A Landau-level droplet of seven bosons at L = 21 with Coulomb repulsion: bounds from smaller clusters

Seven bosons in the plane are restricted to one Landau level, with orbitals of angular momentum 0, 1, 2, … and total angular momentum L = 21, which leaves 436 states. A pair of relative angular momentum m (even) has the energy V_m = (2m − 1)!!/(2m)!!, which is 1/r in the lowest level, scaled. Bound the least interaction energy E.

Bounds are rounded outwards (lower ones down, upper ones up), the certificate's constant down, and the first term of each S(x) up. Gaps come from the printed numbers.

The energy is Σ V_m n_m, where n_m ≥ 0 is the mean number of pairs with that m, so conditions on the n_m bound it from below. The m of the 21 pairs sum to 7/2 times the part of L that isn't in the centre of mass, so Σ m n_m ≤ 7·21/2 = 73.5, a mean m ≤ 7/2. The optimum, on the convex hull of V_m, is n₂ = 5.25 and n₄ = 15.75, with V₂ = 3/8 and V₄ = 35/128, so E ≥ 5.25·(3/8) + 15.75·(35/128) → 6.27.

The guiding-centre structure factor at wave number √x is a mean square. Averaged over directions, that says S(x) = 3.5 exp(x/2) + Σ n_m L_m(x) ≥ 0, with Laguerre's L_m. With the first term rounded up, that optimum has S(1) ≈ 5.78 + 5.25·(−0.500) + 15.75·(−0.625) ≈ −6.7. Imposing it at 19 points up to x = 5 gives 7.45, at n₀ ≈ 1.07, n₂ ≈ 13.35, n₆ ≈ 2.90 and n₈ ≈ 3.67 (rounded afterwards). The rounded certificate is V_m ≥ 0.705 − 0.0754 m + 0.117 L_m(1) + 0.178 L_m(1.2) for m = 0, 2, …, 20, so E ≥ 21·0.705 − 0.0754·73.5 − 0.117·5.78 − 0.178·6.38 ≥ 7.45.

Clusters give another bound. Let e_k(M) be the least energy of k particles with angular momentum M. Any k of the seven have the same energy per pair as the whole, and a mean internal M ≤ 21(k − 1)/6, so the lower convex hull of e_k over all M ≤ 21 bounds that energy. Only M near the mean are listed, but the hull also takes in the others, bounded by diagonalization or by the hull for k − 1.
k = 3, mean M ≤ 7: for M = 2 to 12, e₃ ≥ 2.0625, 1.5937, 1.5937, 1.5395, 0.9897, 0.9897, 0.9259, 0.8102, 0.8102, 0.7854, 0.6984. The hull rests on M = 6 and 9, so E ≥ (21/3)·[(2/3)·0.9897 + (1/3)·0.8102] ≥ 6.50.
k = 4, mean M ≤ 21/2: for M = 6 to 15, e₄ ≥ 2.9901, 2.8753, 2.4446, 2.4446, 2.3707, 2.3125, 1.8092, 1.8092, 1.7522, 1.672. The hull rests on M = 8 and 12, so E ≥ (21/6)·[(3/8)·2.4446 + (5/8)·1.8092] ≥ 7.16.
k = 5, mean M ≤ 14: for M = 9 to 19, e₅ ≥ 4.8664, 4.5121, 4.5121, 4.048, 4.0299, 3.8939, 3.4908, 3.4728, 3.4164, 3.3452, 3.2743. The hull rests on M = 12 and 15, so E ≥ (21/10)·[(1/3)·4.048 + (2/3)·3.4908] ≥ 7.72.
k = 6, mean M ≤ 35/2: for M = 13 to 21, e₆ ≥ 7.0676, 6.632, 6.2516, 6.1645, 6.0656, 5.7371, 5.728, 5.272, 5.268. The hull rests on M = 15 and 20, so E ≥ (21/15)·[(1/2)·6.2516 + (1/2)·5.272] ≥ 8.06.

From above, the best single configuration, in the orbitals 0² 3⁴ 9¹ (exponents are occupations), has n₀, n₂, …, n₁₄ ≈ 5.31, 8.34, 2.74, 2.53, 0.70, 0.94, 0.43, 0 and, from all its unrounded n_m, E ≤ 10.14. Diagonalization gives 3.08, 8.13, 4.23, 3.11, 1.64, 0.66, 0.15, 0.01 and E ≤ 8.45.
bound | largest matrix | E ≥ | gap/8.45 | time
pairs | 1 | 6.27 | 26% | –
pairs and S(x) | 1 | 7.45 | 12% | 2 ms
k = 3 | 19 | 6.50 | 23% | 10 ms
k = 4 | 54 | 7.16 | 15% | 20 ms
k = 5 | 164 | 7.72 | 8.6% | 40 ms
k = 6 | 331 | 8.06 | 4.6% | 70 ms

For L = 18 to 23, the best of these methods, rerun at each L, put E in [8.75, 8.98], [8.55, 8.87], [8.29, 8.56], [8.06, 8.45], [7.83, 8.13], [7.60, 8.02].